Temple's inequality for a well between two plateaus

A particle on the line has H = −d²/dx² + V with V = 9 tanh³x + 20 tanh²x (ħ²/2m = 1). E₀ is its lowest energy. Enclose E₀ from the mean and variance of H in simple states, with a proved bound on the next level.

Bounds are rounded outwards (lower ones down, upper ones up), and energy variances are rounded up. Gaps and percentages come from the rounded numbers as printed.

Put t = tanh x ∈ (−1, 1), so that t′ = 1 − t² and V = 9t³ + 20t², which tends to 11 on the left and 29 on the right.

Let E₁ be the bottom of the rest of the spectrum. The Rosen–Morse potential V₀ = 154t²/9 + 44t/9 has levels eₙ = 154/9 − (11/3 − n)² − (484/81)/(11/3 − n)² while 11/3 − n > √22/3, and a continuum from 110/9. Since
  V − V₀ + 11/9 = 9t³ + 26t²/9 − 44t/9 + 11/9 = (t + 1)[9(t − 55/162)² + 539/2916] ≥ 0
min–max gives E₁ ≥ 1319/144 − 11/9 = 127/16.

If E₁ ≥ ρ, then (H − E₀)(H − ρ) ≥ 0, so a state of mean energy η < ρ and variance σ² gives Temple's bounds η − σ²/(ρ − η) ≤ E₀ ≤ η. Take ρ = 127/16.

For ψ = φ = e^(−x/3) sech⁴x, (H − 35/9)ψ = (9t³ − 8t/3)φ. Averaging over the normalized φ², (n + 8)⟨tⁿ⁺¹⟩ = n⟨tⁿ⁻¹⟩ − (2/3)⟨tⁿ⟩, so ⟨t⟩ = −1/12, ⟨t²⟩ = 19/162, ⟨t³⟩ = −119/4860, ⟨t⁴⟩ = 122/3645 and ⟨t⁶⟩ = 527/39366. Then
  (ψ, (H − 35/9)ψ) = ⟨9t³ − 8t/3⟩ = −119/540 + 2/9 = 1/540
  ‖(H − 35/9)ψ‖² = ⟨81t⁶ − 48t⁴ + 64t²/9⟩ = 527/486 − 1952/1215 + 608/729 = 2273/7290
so η = 35/9 + 1/540 = 2101/540 and σ² = 2273/7290 − (1/540)² < 0.312. Thus E₀ ≥ 2101/540 − 0.312/(127/16 − 2101/540) > 3.8136.

For ψ = (1 + 2t/3)φ with φ = e^(−x) (sech x)^(7/2), (H − 4)ψ = (6t⁴ + 35t³/6 − 7t²/4 − 2t − 1/6)φ. Averaging over the normalized φ², (n + 7)⟨tⁿ⁺¹⟩ = n⟨tⁿ⁻¹⟩ − 2⟨tⁿ⟩, so ⟨t⟩ = −2/7, ⟨t²⟩ = 11/56, ⟨t³⟩ = −3/28, ⟨t⁴⟩ = 9/112, ⟨t⁵⟩ = −3/56, ⟨t⁶⟩ = 19/448, ⟨t⁷⟩ = −1/32 and ⟨t⁸⟩ = 23/896. Then
  ‖ψ‖² = ⟨4t²/9 + 4t/3 + 1⟩ = 11/126 − 8/21 + 1 = 89/126
  (ψ, (H − 4)ψ) = ⟨4t⁵ + 89t⁴/9 + 14t³/3 − 37t²/12 − 19t/9 − 1/6⟩ = −3/14 + 89/112 − 1/2 − 407/672 + 38/63 − 1/6 = −179/2016
  ‖(H − 4)ψ‖² = ⟨36t⁸ + 70t⁷ + 469t⁶/36 − 533t⁵/12 − 1069t⁴/48 + 91t³/18 + 55t²/12 + 2t/3 + 1/36⟩ = 207/224 − 35/16 + 1273/2304 + 533/224 − 3207/1792 − 13/24 + 605/672 − 4/21 + 1/36 = 151/2016
so η = 4 + (−179/2016)/(89/126) = 5517/1424 and σ² = (151/2016)/(89/126) − (179/1424)² < 0.0903. Thus E₀ ≥ 5517/1424 − 0.0903/(127/16 − 5517/1424) > 3.8520.

So 3.8520 ≤ E₀ ≤ 3.8743, a gap of 0.58% of the zero-point energy. Numerically (uncertified) E₀ ≈ 3.86912. On the same scale the lower bounds 3.8136 and 3.8520 miss it by 1.4% and 0.44%, and the upper bounds 3.8908 and 3.8743 by 0.56% and 0.13%. By Eckart's inequality the last state has a squared overlap of at least (ρ − η)/(ρ − E₀) ≥ (2893/712)/(127/16 − 3.852) ≥ 0.9945 with the true one.